Ground-state bootstrap of a circuit of four Josephson junctions on three islands

Superconducting islands 1, 2 and 3 and the ground, 0, are joined by the junctions 1–3, 2–0, 2–3 (flux phase π) and 3–0 (area 2). A junction of the default area, 1, has capacitance C and Josephson energy 10, in units of e²/2C. A further capacitance C joins each of 1–0, 2–0 and 3–0. H = 4nᵀc⁻¹n + V, where c is the capacitance matrix in units of C, nⱼ = −i ∂/∂φⱼ counts Cooper pairs, with no cut-off, and
  V = −10 cos φ₂ − 20 cos φ₃ − 10 cos(φ₁ − φ₃) + 10 cos(φ₂ − φ₃).
Bound the ground energy E₀ on both sides.

Bounds, including derived ones, are rounded outwards (lower ones down, upper ones up). Gaps and growth factors come from the printed numbers.

Here c = [2, 0, −1; 0, 3, −1; −1, −1, 5], so the charging energy is 2.24n₁² + 0.32n₁n₂ + 0.96n₁n₃ + 1.44n₂² + 0.64n₂n₃ + 0.96n₃². The ground state is invariant under (φ₁, φ₂, φ₃) → (−φ₁, −φ₂, −φ₃). For an angle θ, write i[H, θ] = 2κm with [θ, m] = i, and V′ = i[m, V]. The stationarity of m sin tθ is the recursion 2κt⟨m cos tθ m⟩ = ⟨V′ sin tθ⟩ − ½κt³⟨cos tθ⟩. For instance, at t = 1:
  θ = φ₁ − φ₃: κ = 2.24, m = (11n₁ − n₂ − 3n₃)/14, V′ = (−5 sin φ₂ − 30 sin φ₃ + 70 sin(φ₁ − φ₃) − 10 sin(φ₂ − φ₃))/7
    ⟨m cos θ m⟩ = (1750 + 750⟨cos φ₁⟩ − 392⟨cos(φ₁ − φ₃)⟩ − 250⟨cos(φ₁ − φ₂)⟩ + 125⟨cos(φ₁ + φ₂ − φ₃)⟩ − 750⟨cos(φ₁ − 2φ₃)⟩ − 125⟨cos(φ₁ − φ₂ − φ₃)⟩ − 1750⟨cos(2φ₁ − 2φ₃)⟩ + 250⟨cos(φ₁ + φ₂ − 2φ₃)⟩)/1568
  θ = φ₂: κ = 1.44, m = (n₁ + 9n₂ + 2n₃)/9, V′ = (90 sin φ₂ + 40 sin φ₃ − 10 sin(φ₁ − φ₃) − 70 sin(φ₂ − φ₃))/9
    ⟨m cos θ m⟩ = (1125 − 162⟨cos φ₂⟩ − 875⟨cos φ₃⟩ − 1125⟨cos 2φ₂⟩ − 500⟨cos(φ₂ + φ₃)⟩ + 500⟨cos(φ₂ − φ₃)⟩ + 125⟨cos(φ₁ + φ₂ − φ₃)⟩ − 125⟨cos(φ₁ − φ₂ − φ₃)⟩ + 875⟨cos(2φ₂ − φ₃)⟩)/648

For a real periodic F, H is the local energy ε = (H exp F)/exp F plus a positive form in the operators ∂ⱼ − ∂ⱼF. Take
  F = 1.2 cos φ₂ + 2.8 cos φ₃ + 1.2 cos(φ₁ − φ₃) − 1.2 cos(φ₂ − φ₃)
  ∂₁F = −1.2 sin(φ₁ − φ₃)
  ∂₂F = −1.2 sin φ₂ + 1.2 sin(φ₂ − φ₃)
  ∂₃F = −2.8 sin φ₃ + 1.2 sin(φ₁ − φ₃) − 1.2 sin(φ₂ − φ₃)
  ε = −7.68 − 1.6128 cos φ₁ − 6.1216 cos φ₂ − 15.6992 cos φ₃ − 7.312 cos(φ₁ − φ₃) + 0.4608 cos(φ₁ − φ₂) + 1.0368 cos 2φ₂ + 1.0752 cos(φ₂ + φ₃) + 6.8128 cos(φ₂ − φ₃) + 3.7632 cos 2φ₃ − 0.2304 cos(φ₁ + φ₂ − φ₃) + 1.6128 cos(φ₁ − 2φ₃) + 0.2304 cos(φ₁ − φ₂ − φ₃) − 1.6128 cos(2φ₂ − φ₃) − 2.1504 cos(φ₂ − 2φ₃) + 1.6128 cos(2φ₁ − 2φ₃) − 0.4608 cos(φ₁ + φ₂ − 2φ₃) + 1.2672 cos(2φ₂ − 2φ₃)
A sum of squares proves ε ≥ −26.8, so E₀ ≥ −26.8.

At level L, an operator O combines products of up to L of V's exponentials, and of up to L − 1 with one nⱼ. Every state has ⟨O†O⟩ ≥ 0, and the ground state is stationary and has ⟨O†[H, O]⟩ ≥ 0 too. The least and greatest ⟨H⟩ that they allow bound E₀, by exactly checked semidefinite duals. The gap is from the lower bound to the best trial energy, relative to the zero-point energy, E₀ − min V ≈ 7.38.

L | operators | lower, from ⟨O†O⟩ alone | lower | upper | gap | seconds
1 | 12 | −26.35 | −25.95 | none | 0.11 | 0.1
2 | 62 | −25.190 | −25.1339 | −23.74 | 0.0013 | 7

Trial states give E₀ ≤ −24.02 (a product state) and E₀ ≤ −25.1245 (all |nⱼ| ≤ 9). With constraints left out at level 2:

restriction | lower | distance from the best trial energy grows by
no exponential multiplies an nⱼ | −25.24 | ×12
only multiples of one term's angle | −25.153 | ×3.0
⟨O†[H, O]⟩ ≥ 0 only at level 1, stationarity kept | −25.185 | ×6.4
no new operator uses φ₂ | −25.193 | ×7.3
no new operator uses φ₂ − φ₃ | −25.184 | ×6.3

The constraints bound other means too. The last two columns are uncertified.

mean of | certified at level 2, with ⟨H⟩ ≤ the trial energy | an optimum of ⟨O†O⟩ ≥ 0 at level 1 | product state
cos(φ₁ − φ₃) | [0.8324, 0.8352] | 0.84 | 0.77
cos φ₂ | [0.17, 0.29] | 0.25 | 0.28
cos(φ₂ − φ₃) | [−0.13, −0.02] | −0.18 | −0.024
cos φ₃ | [0.8455, 0.8539] | 0.82 | 0.86
n₁² | [0.701, 0.713] | 0.59 | 0.65
n₁n₂ | [−0.002, 0.015] | −0.0019 | 0 within 10⁻⁴
n₃² | [1.841, 1.921] | 1.62 | 1.81

O = −sin φ₂ + 0.7 sin φ₃ + 0.1 sin(φ₁ − φ₃) − 0.6 sin(φ₂ − φ₃) has zero mean, ⟨O[H, O]⟩ ≤ 1.495 and ⟨O²⟩ ≥ 2.127, so E₁ − E₀ ≤ 0.703 (diagonalization gives 0.590). With a flux phase of 0 on junction 2–3 instead, level 2 and a trial state put E₀ in [−39.9293, −39.9256], lower by at least 14.7. The harmonic approximation min V + ½Σω, with min V ≈ −32.5 and ω ≈ 3.63, 5.18, 7.38, gives −24.405, which is provably too high.